Barta's bound for the XY model on a 14-site fragment of the honeycomb lattice

For 14 spins 1/2, H = Σ (SᵢˣSⱼˣ + SᵢʸSⱼʸ) over 15 bonds: 1–2, 1–5, 2–6, 3–7, 4–5, 5–8, 6–7, 6–9, 7–10, 8–9, 8–12, 9–13, 10–11, 10–14, 13–14. Bound the lowest energy E with total Sᶻ = 0, and the step from E to the lowest energy with Sᶻ = 1.

Bounds are rounded outwards (lower ones down, upper ones up) unless marked “about”, and the stars' minima are rounded down. Errors and the step's range come from the printed bounds.

Rotating the sublattice {1,3,4,6,8,10,13} by π about z (Marshall) makes every exchange element −1/2, so E ≥ min Hψ/ψ for any ψ > 0 on the 3432 configurations with 7 spins down. If a counts antiparallel bonds, ψ = 1 has Hψ/ψ = −0.5a. As a is at most 15 and averages 15×2×7×7/(14×13) = 105/13, −7.5 ≤ E ≤ −4.038.

Take ψ = tᵃ with t = 1.2. Exchanging an antiparallel bond's spins adds −½t^(the change in a) to the diagonal energy. The worst configuration at each a:
a | configurations | down spins of the worst | Hψ/ψ
15 | 2 | {1,3,4,6,8,10,13} | −½(6t⁻² + 4t⁻³ + 5t⁻⁴) ≥ −4.447
13 | 32 | {1,4,6,7,8,11,13} | −½(4 + t⁻¹ + 4t⁻² + 2t⁻³ + 2t⁻⁴) ≥ −4.867
12 | 52 | {1,3,4,6,9,10,12} | −½(t + 3 + 3t⁻¹ + 4t⁻² + t⁻⁴) ≥ −4.981
11 | 266 | {1,4,7,9,10,12,13} | −½(9 + 2t⁻¹) ≥ −5.334
10 | 396 | {1,4,6,7,9,10,12} | −½(t² + 3t + 4 + t⁻¹ + t⁻²) ≥ −5.284
9 | 640 | {1,5,7,8,9,10,13} | −½(4t² + 4 + t⁻¹) ≥ −5.297
8 | 780 | {1,5…10} | −½(t³ + 3t² + 2t + 2) ≥ −5.224
7 | 562 | {1,3,5,8,9,11,13} | −½(t⁴ + 6t²) ≥ −5.357
6 | 404 | {2,4,6,7,10,11,12} | −½(t⁴ + t³ + 4t²) ≥ −4.781
5 | 232 | {3…9} | −½(t⁴ + 3t³ + t²) ≥ −4.349
4 | 48 | {1,3,4,5,7,10,11} | −½(2t⁴ + t³ + t²) ≥ −3.658
3 | 18 | {1…7} | −½(3t⁴) ≥ −3.111
So E ≥ −5.357. Raising t worsens the row a = 7, and lowering it a = 11. Numerically, those values of a hold 4.4% and 29% of the true state's weight.

For comparison, a star of d bonds with Sᶻ = m has its lowest level at −Δ/4 − ½√((d+1)²/4 + (Δ² − 1)m²) if |m| ≤ (d − 1)/2, where Δ = 0 is the zz coupling. Its polarized states, at Δd/4, lie higher. H is the sum of the stars of 1, 2 and 3 bonds around {1,3,4,6,8,10,13}, with the minima −2/4, −½√(1.5² − 1×0.5²) and −4/4, so E ≥ −2×0.5 − 2×0.708 − 3×1 = −5.416.

The eigenvector certifies −4.60212 ≤ E ≤ −4.60211. Barta's and Rayleigh's bounds, each optimized, with parameters counted after symmetry and errors relative to that upper end:
  tᵃ (1 parameter): −5.335 (16%) and −4.456 (3.2%)
  a factor per bond (8 parameters): −5.083 (10%) and −4.513 (1.9%)
  + pairs at distance 2 (19 parameters): −4.827 (4.9%) and −4.570 (0.70%)
  + all pairs (42 parameters, 0.2 s): −4.718 (2.5%) and −4.5939 (0.18%)
Rayleigh's best t is about 1.261, and at its unrounded value Barta's bound is about −6.0.

With 6 spins down, such functions give [−4.641, −4.4974]. So by them alone the step lies between −4.641 + 4.5939 = −0.0471 and −4.4974 + 4.718 = 0.2206, which doesn't even show its sign. That sector's eigenvector certifies [−4.50547, −4.50546], and the two eigenvectors narrow the difference to [0.09664, 0.09666].